He₂³⁺ at a bond length of 3, lowest πu state: finding a lower bound with a short, complete proof

An electron moves around two fixed nuclei on the z axis: A, of charge 2, at z = −1.5, and B, of charge 2, at z = 1.5. Its distances are a from A and b from B. E is the lowest level with angular momentum 1 about the z axis. In atomic units, without the constant Coulomb energy between A and B,
  H = −∇²/2 + V, with V = −2/a − 2/b.
A large variational calculation gives a computed E, which guides the searches but is not used in the proofs. The task is to prove a lower bound without a basis set, and to find an upper bound.

Use the prolate spheroidal coordinates λ = (a + b)/3 and μ = (a − b)/3, and let p = λ² − μ², so that λ ≥ 1, −1 ≤ μ ≤ 1 and V = −8λ/(3p). The lowest state is unique and has no nodes beyond those that its symmetry forces, so it is χ times a function of λ and μ that is even in μ, where χ = x + iy. As ∇²χ = 0, ∇²(χf) = χΔf, where Δf = ∇²f + 2∇χ·∇f/χ. Then
  |∇λ|² = 4(λ² − 1)/(9p), |∇μ|² = 4(1 − μ²)/(9p), ∇λ·∇μ = 0, Δλ = 16λ/(9p), Δμ = −16μ/(9p).

The local energy of φ = χ exp(−S) is
  W = Hφ/φ = V + ΔS/2 − |∇S|²/2.
For any state ψ of this form, integration by parts gives ⟨ψ|H − W|ψ⟩ = ∫|∇ψ − ψ∇φ/φ|²/2 ≥ 0, so E ≥ inf W (Barta's inequality). Here S must be finite inside the region. It may have cusps, but no kink across a surface, which would add a delta function to W. To be checked by hand, the proof must be short, so allow at most 25 terms in the numerator of W minus a constant, as one fraction in λ and μ. Limits are for ε → 0⁺. Proved bounds are rounded outwards, the window comes from the printed bounds, and its percentage is rounded up.

A beam search adds simple terms to S one at a time, within that limit, with constants sized from the variational calculation. At each step it keeps up to three forms of S, judged by their gap to the computed E and the length of the numerator, and in all it tries about 130. The steps below retrace the winning form, and show in hindsight that all but the last fall short of the final bound. Each new term is compared with others that are picked afterwards, from those that do clearly worse, or from the best few of those that are too long for the search.

Start with S = αλ, for which
  W = −2α²(λ² − 1)/(9p) + 8(α − 3)λ/(9p).
A search over simple configurations finds a few that bound inf W from above.
  At λ = 1 + ε, μ = 1 (at B), εW tends to C₁ = 4α/9 − 4/3, which must not be negative.
  At λ = 2, μ = 1 (on the axis, 1.5 from B), W is W₁ = −2α²/9 + 16α/27 − 16/9.
So inf W ≤ W₁ + C₁ = −2α²/9 + 28α/27 − 28/9 = −154/81 − 2(3α − 7)²/81. Whatever the coefficients, that is at most −1.9.

Some candidates for a term βf, with all the coefficients optimized (computed):
  f | terms in the numerator | best β | inf W
  1/λ | 8 | no gain (meaning under about 1% of what is left to gain)
  μ⁶ | 8 | −0.32 | −1.43
  ln(3 + λ² − μ²) | 16 | 2.3 | −1.37
  ln(λ² + μ²) | 14 | no gain
  μ⁴/λ² | 12 | −1.0 | −1.40
  μ² | 5 | −0.60 | −1.21
The winning form has f = μ², for which Δf = 8(1 − 5μ²)/(9p), so that S = αλ + βμ² and
  W = 4β(1 − μ²)/(9p) − 2α²(λ² − 1)/(9p) + 8(α − 3)λ/(9p) − 16βμ²/(9p) − 8β²μ²(1 − μ²)/(9p).
A search over simple configurations finds a few that bound inf W from above.
  At λ = 1.5, μ = 0.5 (1.5 from B), W is W₁ = −5α²/36 − β²/12 + 2α/3 − β/18 − 2.
  At λ = 2, μ = 2/3 (2.0 from B), W is W₂ = −3α²/16 − 5β²/81 + α/2 − 11β/72 − 3/2.
So inf W ≤ 2W₁/3 + W₂/3 = −67α²/432 − 37β²/486 + 11α/18 − 19β/216 − 11/6, which is concave. Whatever the coefficients, that is at most −1.205.

Some candidates for a term γf, with all the coefficients optimized (computed):
  f | terms in the numerator | best γ | inf W
  1/λ² | 10 | 0.061 | −1.2051
  ln(1 + λ) | 8 | −0.66 | −1.1984
Another candidate within the limit, λ/(2 + λ), does better at this step. But the winning form has f = ln(1 + λ), for which Δf = (16λ/(1 + λ) − 4(λ² − 1)/(1 + λ)²)/(9p), so that S = αλ + βμ² + γ ln(1 + λ) and
  W = 4β(1 − μ²)/(9p) + 8(α − 3)λ/(9p) − 16βμ²/(9p) − 8β²μ²(1 − μ²)/(9p) + 8γλ/(9p(1 + λ)) − 2γ(λ² − 1)/(9p(1 + λ)²) − 2(α + γ/(1 + λ))²(λ² − 1)/(9p).
A search over simple configurations finds a few that bound inf W from above.
  At λ = 1.5, μ = 0.5 (1.5 from B), W is W₁ = −5α²/36 − αγ/9 − β²/12 − γ²/45 + 2α/3 − β/18 + 11γ/45 − 2.
  At λ = 1, μ = 2/3 (between A and B, 0.50 from B), W is W₂ = −32β²/81 + 8α/5 − 44β/45 + 4γ/5 − 24/5.
  At λ = 2, μ = 0.5 (2.3 from B), W is W₃ = −8α²/45 − 16αγ/135 − 2β²/45 − 8γ²/405 + 64α/135 − 4β/135 + 56γ/405 − 64/45.
So inf W ≤ 7W₁/16 + W₂/16 + W₃/2 = −431α²/2880 − 233αγ/2160 − 2161β²/25920 − 127γ²/6480 + 679α/1080 − 433β/4320 + 293γ/1296 − 679/360, which is concave. Whatever the coefficients, that is at most −1.1952.

Some candidates for a term δf, with all the coefficients optimized (computed):
  f | terms in the numerator | best δ | inf W
  ln(1 + λ + μ) + ln(1 + λ − μ) | 26 | −0.18 | −1.1973
  μ⁴/λ² | 22 | 0.033 | −1.1958
  μ⁴ | 12 | 0.047 | −1.1908
  λ² | 10 | no gain
  ln(5 + λ² − μ²) | 26 | 0.052 | −1.1970
The winning form has f = μ⁴, for which Δf = 16(3μ² − 7μ⁴)/(9p), so that S = αλ + βμ² + γ ln(1 + λ) + δμ⁴.
The optimum has α ≈ 2.31, β ≈ −0.609, γ ≈ −0.666 and δ ≈ 0.0469. To leave room to round the coefficients, aim for E ≥ −1.191. No short proof of that is found, so settle for E ≥ −1.192.

Round the coefficients to fractions one at a time, optimizing the rest again. Repeat with larger denominators, and keep the shortest proof found. With S = 2.315λ − 0.615μ² − 0.67 ln(1 + λ) + 0.05μ⁴,
  p(V + 1.192) = 149λ²/125 − 8λ/3 − 149μ²/125
  pΔS/2 = 463λ/225 − 134λ/(225(1 + λ)) + 67(λ² − 1)/(450(1 + λ)²) − 41/150 + 3μ²/2 − 14μ⁴/45
  p|∇S|²/2 = 2(463/200 − 67/(100(1 + λ)))²(λ² − 1)/9 + 2(1 − μ²)(0.2μ³ − 1.23μ)²/9
The variables separate, as p(W + 1.192) = F + G with
  F = −137λ/225 + 149λ²/125 − 134λ/(225(1 + λ)) + 67(λ² − 1)/(450(1 + λ)²) − 2(463/200 − 67/(100(1 + λ)))²(λ² − 1)/9
  G = −41/150 + 77μ²/250 − 14μ⁴/45 − 2(1 − μ²)(0.2μ³ − 1.23μ)²/9
Numerically, F is lowest near λ = 1.44, at 0.27704, and G near μ = 1.00, at −0.27644. As p > 0, it is enough to prove F ≥ 0.2767 and G ≥ −0.2767.
Clearing the denominators of F,
  N = 180000(1 + λ)(F − 0.2767) = 31635 − 43393λ + 14675λ² + 191λ³
Put λ = 1 + v, with v ≥ 0. Then
  N = 3108 − 13470v + 15248v² + 191v³
Rounding each coefficient down gives N ≥ Q, where
  Q = 3100 − 13500v + 15200v² + 191v³
    Its terms come closest to cancelling near v = 0.45, so try simple squares, including some that are small there, and choose among them by linear programming:
    = 375(4 − 9v)²/2 + 100 + 25v²/2 + 191v³
Clearing the denominators of G,
  M = 90000(0.2767 + G) = 303 − 2538μ² + 12098μ⁴ − 10640μ⁶ + 800μ⁸
Using the symmetry, take 0 ≤ μ ≤ 1. Then
  M = 300(1 − 5μ² + 4μ⁴)² + 2μ²(1 − μ²)(221 + 1320μ² + 2000μ⁴) + 3 + 20μ²
In the final forms, every term is a product of squares and of factors that are nonnegative in the allowed ranges, so W ≥ −1.192 everywhere, and E ≥ −1.192.

For an upper bound, try ψ = χP exp(−S), with S = αλ and P a polynomial. With the parameters optimized (computed), a constant polynomial gives −1.17306.
For one more term in it, seven candidates are tried. The best, and a few of those that do clearly worse, would give:
  μ⁴: −1.18431
  λ²: −1.17327
  μ²: −1.18762
  λ: −1.17330
  λ²μ²: −1.18230
Keep μ².

Take S = 25λ/12 and P = 3 + 2μ². By the variational principle E ≤ ⟨WP² + |∇P|²/2⟩/⟨P²⟩, where ⟨X⟩ is the mean of X with weight |χ|² exp(−2S). Here
  W = V + ΔS/2 − |∇S|²/2 = (625 − 528λ − 625λ²)/(648p)
  P² = 9 + 12μ² + 4μ⁴
  |∇P|²/2 = 32(μ² − μ⁴)/(9p)
The volume element times |χ|² is proportional to (1 − μ²)(λ² − 1)(λ² − μ²), with μ from 0 to 1 and λ from 1 to ∞. Every integrand is then a polynomial times exp(−kλ), and the integrals Aₙ of λⁿ exp(−kλ) obey Aₙ = A₀ + nAₙ₋₁/k. This gives ⟨1/p⟩ ≈ 0.4414, ⟨λ/p⟩ ≈ 0.6738, ⟨λ²/p⟩ ≈ 1.088, ⟨μ²/p⟩ ≈ 0.08828, ⟨λμ²/p⟩ ≈ 0.1348, ⟨μ²⟩ ≈ 0.1798, ⟨λ²μ²/p⟩ ≈ 0.2177, ⟨μ⁴/p⟩ ≈ 0.03784, ⟨λμ⁴/p⟩ ≈ 0.05776, ⟨μ⁴⟩ ≈ 0.07226 and ⟨λ²μ⁴/p⟩ ≈ 0.09328.
With the exact means, ⟨P²⟩ ≈ 11.44689 and ⟨WP² + |∇P|²/2⟩ ≈ −13.59422, which proves E ≤ −1.18759.

Together, −1.192 ≤ E ≤ −1.18759, a window of 0.00441. The continuum for this symmetry starts at 0, so the state is bound, and the window is at most 0.38% of its binding energy.